Chiral 4-state clock chain, with J₁, J₂, J₃, D₁ and D₂

An infinite chain has angles φ that are multiples of 90°. The energy is the sum over i of w = J₁·cos(φᵢ − φᵢ₋₁) + J₂·cos(φᵢ − φᵢ₋₂) + J₃·cos(φᵢ − φᵢ₋₃) + D₁·cos(φᵢ − φᵢ₋₁ − 90°) + D₂·cos(φᵢ − φᵢ₋₂ − 90°). Bound the least energy per site, E₀, over all sequences, for (J₁, J₂, J₃, D₁, D₂) = (1, 1, −2, 1, 1), (2, −1, −1, −1, −2) and (−2, 1, 5, −5, 1).

Only the turns φᵢ − φᵢ₋₁ matter. Write each as a digit, in units of 90°. A sequence is a walk v → v′ on 16 states, the last two symbols, and w(x) is the cost of appending x. For any function u, u(v′) − u(v) telescopes, so E₀ ≥ min [w + u(v′) − u(v)] over all steps. Any cycle's mean cost is an upper bound, and the best u reaches the minimum mean cycle.

For (1, 1, −2, 1, 1), no step is cheaper than appending 3 to 10, so E₀ ≥ −2 − 1 − 1 = −4. Howard's policy iteration chooses one step p from each state, at first the cheapest. It keeps the best cycle, reroutes the states that miss it, and solves u(v) = w − (cycle mean) + u(v′) along p. The next round takes the steps of least w + u(v′). The table gives each round's p, after rerouting, and its u.

v | w(0) | w(1) | w(2) | w(3) | p₁ | u₁ | p₂ | u₂
00 | 0 | 2 | 0 | −2 | 3 | 4 | 2 | 8/3
01 | 2 | 2 | −2 | −2 | 2 | 2 | 2 | 2
02 | 2 | 0 | −2 | 0 | 2 | 0 | 2 | 0
03 | 0 | 0 | 0 | 0 | 0 | 10/3 | 0 | 10/3
10 | 2 | 4 | −2 | −4 | 3 | 2 | 2 | 2/3
11 | 4 | 0 | −4 | 0 | 2 | 0 | 2 | 0
12 | 0 | −2 | 0 | 2 | 0 | 4/3 | 0 | 4/3
13 | −2 | 2 | 2 | −2 | 0 | 4/3 | 0 | 4/3
20 | 4 | 2 | −4 | −2 | 2 | −4/3 | 2 | −4/3
21 | 2 | −2 | −2 | 2 | 1 | 2/3 | 1 | 2/3
22 | −2 | 0 | 2 | 0 | 0 | −2/3 | 0 | −2/3
23 | 0 | 4 | 0 | −4 | 3 | 2/3 | 3 | 2/3
30 | 2 | 0 | −2 | 0 | 2 | 2/3 | 2 | 2/3
31 | 0 | 0 | 0 | 0 | 0 | 14/3 | 1 | 8/3
32 | 0 | 2 | 0 | −2 | 0 | 4/3 | 0 | 4/3
33 | 2 | 2 | −2 | −2 | 2 | 2 | 2 | 2

Gaps are relative to the full range of the energy per site, from the minimum to the maximum mean cycle, 6.
Round 1: repeating (202) gives E₀ ≤ −8/3. The worst step, 31 → 11, gives E₀ ≥ −14/3, a gap of 33%.
Round 2: repeating (202) gives E₀ ≤ −8/3. Take u = u₂. Then no excess Δ = w + u(v′) − u(v) + 8/3 is negative:

v | u | Δ(0) | Δ(1) | Δ(2) | Δ(3)
00 | 8/3 | 8/3 | 4 | 0 | 4/3
01 | 2 | 10/3 | 8/3 | 0 | 0
02 | 0 | 10/3 | 10/3 | 0 | 10/3
03 | 10/3 | 0 | 2 | 2/3 | 4/3
10 | 2/3 | 20/3 | 8 | 0 | 4/3
11 | 0 | 22/3 | 8/3 | 0 | 4
12 | 4/3 | 0 | 0 | 2/3 | 4
13 | 4/3 | 0 | 6 | 14/3 | 4/3
20 | −4/3 | 32/3 | 8 | 0 | 16/3
21 | 2/3 | 14/3 | 0 | 4/3 | 16/3
22 | −2/3 | 0 | 4 | 14/3 | 4
23 | 2/3 | 8/3 | 26/3 | 10/3 | 0
30 | 2/3 | 20/3 | 4 | 0 | 16/3
31 | 8/3 | 2/3 | 0 | 4/3 | 4/3
32 | 4/3 | 0 | 4 | 2/3 | 0
33 | 2 | 10/3 | 16/3 | 0 | 2/3

Δ vanishes along 22 → 20 → 02 → 22, which repeats (022), so E₀ = (3J₃ − J₁ − J₂)/3 = −8/3. The only other such cycles, (112) and (233), share no state with it or each other, so there is no residual entropy. Now vary D₂ alone. As E₀ is concave, certificates at the crossings and limits (not shown) prove the whole table.

a ground state | E₀ | range
(23) | D₂ − 2 | D₂ ≤ −4
(233) | (2D₂ − 10)/3 | −4 ≤ D₂ ≤ 1
(112) | (−6 − 2D₂)/3 | 1 ≤ D₂ ≤ 3
(12) | −1 − D₂ | D₂ ≥ 3

For (2, −1, −1, −1, −2), no step is cheaper than appending 2 to 33, so E₀ ≥ −2 − 1 − 2 = −5.

v | w(0) | w(1) | w(2) | w(3) | p₁ | u₁ | p₂ | u₂ | p₃ | u₃
00 | 0 | −3 | 0 | 3 | 1 | −2 | 1 | 3 | 1 | 3
01 | 0 | 1 | 0 | −1 | 3 | −1 | 3 | 3 | 3 | 3
02 | 4 | 1 | −4 | −1 | 2 | −2 | 2 | 1 | 2 | 1
03 | 4 | −3 | −4 | 3 | 2 | −3 | 2 | 0 | 2 | 0
10 | 1 | −2 | −1 | 2 | 1 | −1 | 1 | 4 | 2 | 3
11 | 1 | 0 | −1 | 0 | 2 | 0 | 2 | 4 | 2 | 4
12 | 3 | 0 | −3 | 0 | 2 | −1 | 2 | 2 | 2 | 2
13 | 3 | −2 | −3 | 2 | 2 | −2 | 2 | 1 | 2 | 1
20 | 2 | −3 | −2 | 3 | 1 | −2 | 1 | 3 | 2 | 2
21 | 0 | −1 | 0 | 1 | 1 | 1 | 1 | 6 | 2 | 5
22 | 2 | 1 | −2 | −1 | 2 | 0 | 3 | 2 | 3 | 2
23 | 4 | −1 | −4 | 1 | 2 | −3 | 2 | 0 | 2 | 0
30 | 1 | −4 | −1 | 4 | 1 | −3 | 1 | 2 | 1 | 2
31 | −1 | 0 | 1 | 0 | 0 | 0 | 0 | 6 | 3 | 4
32 | 3 | 2 | −3 | −2 | 2 | −1 | 3 | 1 | 3 | 1
33 | 5 | −2 | −5 | 2 | 2 | −4 | 2 | −1 | 2 | −1

Gaps are relative to the full range, 7.
Round 1: repeating (2) gives E₀ ≤ −2. A worst step, 22 → 23, gives E₀ ≥ −1 − 3 = −4, a gap of 29%.
Round 2: repeating (23) gives E₀ ≤ −3. The worst step, 31 → 13, gives E₀ ≥ 1 − 6 = −5, a gap of 29%.
Round 3: repeating (23) gives E₀ ≤ −3. Take u = u₃. Then no excess Δ = w + u(v′) − u(v) + 3 is negative:

v | u | Δ(0) | Δ(1) | Δ(2) | Δ(3)
00 | 3 | 3 | 0 | 1 | 3
01 | 3 | 3 | 5 | 2 | 0
02 | 1 | 8 | 8 | 0 | 1
03 | 0 | 9 | 4 | 0 | 5
10 | 3 | 4 | 1 | 0 | 2
11 | 4 | 3 | 3 | 0 | 0
12 | 2 | 6 | 6 | 0 | 1
13 | 1 | 7 | 4 | 0 | 3
20 | 2 | 6 | 1 | 0 | 4
21 | 5 | 1 | 1 | 0 | 0
22 | 2 | 5 | 7 | 1 | 0
23 | 0 | 9 | 6 | 0 | 3
30 | 2 | 5 | 0 | 1 | 5
31 | 4 | 1 | 3 | 2 | 0
32 | 1 | 7 | 9 | 1 | 0
33 | −1 | 11 | 6 | 0 | 5

Δ vanishes along 23 → 32 → 23, which repeats (23), so E₀ = (J₃ + 2D₂ − J₁ − D₁)/2 = −3. No other cycle ties. A cheapest fault, …(23) 223 (23)…, pays 1 on 32 → 22. Now vary D₁ alone.

a ground state | E₀ | range
(1) | 1 + D₁ | D₁ ≤ −3
(23) | (−7 − D₁)/2 | −3 ≤ D₁ ≤ 5
(233) | (−8 − 2D₁)/3 | 5 ≤ D₁ ≤ 11
(3) | 1 − D₁ | D₁ ≥ 11

For (−2, 1, 5, −5, 1), no step is cheaper than appending 1 to 01, so E₀ ≥ −1 − 5 − 5 = −11.

v | w(0) | w(1) | w(2) | w(3) | p₁ | u₁ | p₂ | u₂
00 | 4 | −4 | −4 | 4 | 1 | 14/3 | 1 | 14/3
01 | −1 | −11 | 1 | 11 | 1 | 0 | 1 | 0
02 | −8 | −6 | 8 | 6 | 0 | 8 | 0 | 16/3
03 | −3 | 1 | 3 | −1 | 0 | 18 | 1 | 44/3
10 | −1 | −9 | 1 | 9 | 1 | −1/3 | 1 | −1/3
11 | −6 | −6 | 6 | 6 | 0 | 7/3 | 0 | 7/3
12 | −3 | −1 | 3 | 1 | 0 | 13 | 0 | 31/3
13 | 2 | −4 | −2 | 4 | 1 | 29/3 | 1 | 29/3
20 | −6 | −4 | 6 | 4 | 0 | 22/3 | 1 | 14/3
21 | −1 | −1 | 1 | 1 | 0 | 22/3 | 0 | 22/3
22 | 2 | −6 | −2 | 6 | 1 | 10 | 1 | 10
23 | −3 | −9 | 3 | 9 | 1 | 14/3 | 1 | 14/3
30 | −1 | 1 | 1 | −1 | 0 | 37/3 | 1 | 29/3
31 | 4 | −6 | −4 | 6 | 1 | 5 | 1 | 5
32 | −3 | −11 | 3 | 11 | 1 | 5 | 1 | 5
33 | −8 | −4 | 8 | 4 | 0 | 13 | 1 | 29/3

Gaps are relative to the full range, 18.
Round 1: repeating (101) gives E₀ ≤ −26/3. A worst step, 03 → 31, gives E₀ ≥ 1 + 5 − 18 = −12, a gap of 19%.
Round 2: repeating (101) gives E₀ ≤ −26/3. Take u = u₂. Then no excess Δ = w + u(v′) − u(v) + 26/3 is negative:

v | u | Δ(0) | Δ(1) | Δ(2) | Δ(3)
00 | 14/3 | 38/3 | 0 | 16/3 | 68/3
01 | 0 | 22/3 | 0 | 20 | 88/3
02 | 16/3 | 0 | 14/3 | 64/3 | 14
03 | 44/3 | 2/3 | 0 | 2 | 8/3
10 | −1/3 | 38/3 | 0 | 46/3 | 98/3
11 | 7/3 | 0 | 8/3 | 68/3 | 22
12 | 31/3 | 0 | 14/3 | 34/3 | 4
13 | 29/3 | 32/3 | 0 | 2 | 38/3
20 | 14/3 | 8/3 | 0 | 46/3 | 68/3
21 | 22/3 | 0 | 8/3 | 38/3 | 12
22 | 10 | 16/3 | 0 | 20/3 | 28/3
23 | 14/3 | 32/3 | 0 | 12 | 68/3
30 | 29/3 | 8/3 | 0 | 16/3 | 38/3
31 | 5 | 22/3 | 0 | 10 | 58/3
32 | 5 | 16/3 | 0 | 50/3 | 58/3
33 | 29/3 | 2/3 | 0 | 12 | 38/3

Δ vanishes along 11 → 10 → 01 → 11, which repeats (011), so E₀ = (J₁ − J₂ − 3J₃ + 2D₁ + 2D₂)/3 = −26/3. No other cycle ties. A cheapest fault, …(011) 1 (011)…, pays 8/3 on 11 → 11. Now vary D₁ alone.

a ground state | E₀ | range
(1) | D₁ − 1 | D₁ ≤ −13
(011) | (2D₁ − 16)/3 | −13 ≤ D₁ ≤ −1
(033) | (−20 − 2D₁)/3 | −1 ≤ D₁ ≤ 17
(3) | −1 − D₁ | D₁ ≥ 17